Bounds on the magnetization curve of the mixed-spin (1, 1/2) Heisenberg antiferromagnet on a 2/7-depleted simple cubic lattice, J = (1, 2/3, 3/4, 1/2)

Spins 1 (A sites) and 1/2 (B and C sites) sit on an infinite simple cubic lattice with 2/7 of its sites removed. Its 3D cell has five sites (A1, A2, B1, B2, C), and B2(1,0,0) is B2 shifted by (1,0,0) cells. Each cell's ten bonds form four symmetry classes:
class 1, J₁ = 1: A1–B2, A1–B2(1,0,0), A2–B1, A2–B1(−1,0,0) (making chains)
class 2, J₂ = 2/3: A1–A2(0,−1,0), A1–A2(1,−1,0) (making chains)
class 3, J₃ = 3/4: B1–C, B2–C(0,−1,1) (making three-site paths)
class 4, J₄ = 1/2: A1–B1, A2–B2 (making dimers)
H = Σ J Sᵢ·Sⱼ − h Σ Sᶻᵢ counts each bond once, with ħ = 1. Bound the ground-state energy per site e at every h ≥ 0, and the field h* at which all spins become polarized.

Decimal bounds and ranges are rounded outwards (lower ends down, upper ends up). Gaps and the trial energy's size come from the rounded bounds.

Let c₁, c₂, c₃, c₄ be the mean of ⟨S·S⟩ over each class, and m that of ⟨Sᶻ⟩, which by site letter is m = (2/5)m(A) + (2/5)m(B) + (1/5)m(C). Then e = (4/5)c₁ + (4/15)c₂ + (3/10)c₃ + (1/5)c₄ − hm. A piece with total spin T has Tᶻ ≤ T, so any rising line under its levels, plotted against T, is an operator inequality in Tᶻ. Averaged over the piece's symmetry copies, it holds for these means in any state. S₁, S₂, … are a piece's spins as listed, and a sum of spins shares its letter with its quantum number.

The bond B2–A1 has levels −1, 1/2 at T = 1/2, 3/2, so c₁ ≥ max[−1, (3/2)m(A) + (3/2)m(B) − 7/4].
The bond A1–A2(0,−1,0) has levels −2, −1, 1 at T = 0, 1, 2, so c₂ ≥ max[−2, 2m(A) − 2, 4m(A) − 3].
The bond B1–C has levels −3/4, 1/4 at T = 0, 1, so c₃ ≥ max[−3/4, m(B) + m(C) − 3/4].
The bond B1–A1 likewise gives c₄ ≥ max[−1, (3/2)m(A) + (3/2)m(B) − 7/4].
(a) On the four-arm star {A1, B1, B2, B2(1,0,0), A2(0,−1,0)}, K = S₂+S₃+S₄+S₅ and T = S₁+K give S₁·K = (1/2)T(T+1) − (1/2)K(K+1) − 1. Its lowest level for each T is −5/2, −7/2, −1, 5/2 at T = 1/2, 3/2, 5/2, 7/2, and Tᶻ averages to 2m(A) + 3m(B). So
  2c₁ + c₂ + c₄ ≥ max[−7/2, 5m(A) + (15/2)m(B) − 29/4, 7m(A) + (21/2)m(B) − 39/4].
(b) On the square {B2(1,0,0), A2(1,−1,0), A1, A1(1,0,0)} (opposite corners first), K = S₁+S₂, L = S₃+S₄ and T = K+L give K·L = (1/2)T(T+1) − (1/2)L(L+1) − (1/2)K(K+1). Its lowest level for each T is −9/2, −3, −1/2, 3 at T = 1/2, 3/2, 5/2, 7/2, and Tᶻ averages to 3m(A) + m(B). So
  2c₁ + 2c₂ ≥ max[−9/2, (9/2)m(A) + (3/2)m(B) − 21/4, (15/2)m(A) + (5/2)m(B) − 27/4, (21/2)m(A) + (7/2)m(B) − 37/4].
(c) On the three-arm star {B1, A1, A2, A2(1,0,0)}, K = S₂+S₃+S₄ and T = S₁+K give S₁·K = (1/2)T(T+1) − (1/2)K(K+1) − 3/8. Its lowest level for each T is −1, −3/2, −2, 3/2 at T = 1/2, 3/2, 5/2, 7/2, and Tᶻ averages to 3m(A) + m(B). So
  2c₁ + c₄ ≥ max[−2, (21/2)m(A) + (7/2)m(B) − 43/4].
(d) On the three-arm star {B1, C, A2, A2(1,0,0)}, K = S₂+S₃+S₄ and T = S₁+K give S₁·K = (1/2)T(T+1) − (1/2)K(K+1) − 3/8. Its lowest level for each T is −3/4, −5/4, −7/4, 5/4 at T = 0, 1, 2, 3, and Tᶻ averages to 2m(A) + m(B) + m(C). So
  2c₁ + c₃ ≥ max[−7/4, 6m(A) + 3m(B) + 3m(C) − 31/4].

Minimizing e under these, with c₁ ≤ 1/2, c₂ ≤ 1, c₃ ≤ 1/4, c₄ ≤ 1/2, |m(A)| ≤ 1, |m(B)| ≤ 1/2 and |m(C)| ≤ 1/2, gives a broken line:
h | optimal c₁, c₂, c₃, c₄ | optimal m(A), m(B), m(C) | e ≥
0 to 7/16 | −1/2, −7/4, −3/4, −3/4 | 0, 1/2, −1/2 | −149/120 − (1/10)h
7/16 to 43/70 | −1/2, −14/9, −3/4, −17/18 | 1/9, 23/54, −23/54 | −1327/1080 − (7/54)h
43/70 to 21/26 | −17/32, −3/2, −11/16, −15/16 | 1/8, 5/12, −17/48 | −39/32 − (7/48)h
21/26 to 7/6 | −3/4, −3/2, −1/4, −1/2 | 0, 1/2, 0 | −47/40 − (1/5)h
7/6 to 2 | −1, −5/4, 1/4, 0 | 0, 1/2, 1/2 | −127/120 − (3/10)h
2 to 145/64 | −31/34, −41/34, 1/4, −3/17 | 1/17, 1/2, 1/2 | −2063/2040 − (11/34)h
145/64 to 841/240 | −55/82, −34/41, 13/164, −27/41 | 16/41, 27/82, 1/2 | −4259/4920 − (159/410)h
841/240 to 1183/240 | −2/3, −59/72, 7/90, −2/3 | 71/180, 59/180, 1/2 | −2327/2700 − (7/18)h
1183/240 to 1523/288 | −19/94, −37/94, 35/188, −19/94 | 28/47, 41/94, 1/2 | −1417/5640 − (241/470)h
1523/288 to 2005/336 | −5/74, −27/148, 27/148, −5/74 | 51/74, 16/37, 1/2 | −91/1480 − (203/370)h
above 2005/336 | 1/2, 1, 1/4, 1/2 | 1, 1/2, 1/2 | 101/120 − (7/10)h
As e is concave in h, and its slope is at least −7/10, only the corners need proof, each by a positive combination of the inequalities. For example:
  h = 0: e = (2/15)c₃ + (1/5)(2c₁ + c₂ + c₄) + (1/15)(c₁ + c₂) + (1/6)(2c₁ + c₃) ≥ −1/10 − 7/10 − 3/20 − 7/24 = −149/120
  h = 2: e = (1/10)(−m(B)) + (1/10)(−m(C)) + (1/15)(2c₁ − 3m(A) − 3m(B)) + (3/10)(c₃ − m(B) − m(C)) + (1/15)(4c₁ + 4c₂ − 9m(A) − 3m(B)) + (1/5)(2c₁ + c₄) ≥ −1/20 − 1/20 − 7/30 − 9/40 − 7/10 − 2/5 = −199/120
  h = 2005/336: e = (1501/1680)(−m(C)) + (31/140)(2c₁ − 3m(A) − 3m(B)) + (3/10)(c₃ − m(B) − m(C)) + (23/420)(2c₄ − 3m(A) − 3m(B)) + (19/420)(4c₁ + 2c₂ + 2c₄ − 14m(A) − 21m(B)) + (37/840)(4c₁ + 4c₂ − 21m(A) − 7m(B)) ≥ −1501/3360 − 31/40 − 9/40 − 23/120 − 247/280 − 1369/1680 = −1601/480

Trial states give upper bounds. In the cone state the spins have azimuth 0° at A1, 0° at A2, 180° at B1, 180° at B2, 0° at C, advancing by 0°, 180° and 180° per cell along the axes, and one polar angle θ. So e ≤ −(101/120) sin²θ + (101/120) cos²θ − (7/10)h cos θ, which is least at cos θ = (21/101)h, up to 1.
State 1 has all spins up: c₁ = 1/2, c₂ = 1, c₃ = 1/4, c₄ = 1/2 and m = 7/10, so e ≤ 101/120 − (7/10)h.

The pieces are added one at a time below. Gaps are relative to 0.841, the size of the trial energy at h = 0. The last column is what the inequalities allow once e is at most the trial energy, before that is rounded.
h | e ≥ from bonds | with (a) | with (b) | with (c) | with (d) | e ≤ | gap | m over its saturated value
0 | −1.759 | −1.459 | −1.409 | −1.359 | −1.242 | −0.841 (cone) | 48% | ≤ 0.57
1 | −1.859 | −1.592 | −1.559 | −1.459 | −1.375 | −0.914 (cone) | 55% | ≤ 0.68
2 | −2.059 | −1.846 | −1.809 | −1.659 | −1.659 | −1.132 (cone) | 63% | ≤ 0.80
3 | −2.359 | −2.175 | −2.109 | −2.030 | −2.030 | −1.496 (cone) | 63% | 0.12 to 0.89
4 | −2.659 | −2.530 | −2.432 | −2.418 | −2.418 | −2.006 (cone) | 49% | 0.30 to 0.97
5 | −2.959 | −2.892 | −2.816 | −2.816 | −2.816 | −2.658 (state 1) | 19% | 0.47 to 1.00

Above h = 2005/336 the lower bound equals the polarized state's energy, so h* ≤ 2005/336. The cone is lower than that state up to h = 101/21. Small tilts εu, with u = −5, −5, 5, 5, −1 on A1, A2, B1, B2, C and reversed with each step along the second or third axis, do better. As Σ(uᵢ − uⱼ)² is 400, 200, 72 and 200 by class, they change a cell's energy by ε²/2 times hΣSᵢuᵢ² − ΣJSᵢSⱼ(uᵢ − uⱼ)² = (151/2)h − 2381/6, which is negative for h < 2381/453. So 5.256 ≤ h* ≤ 5.968.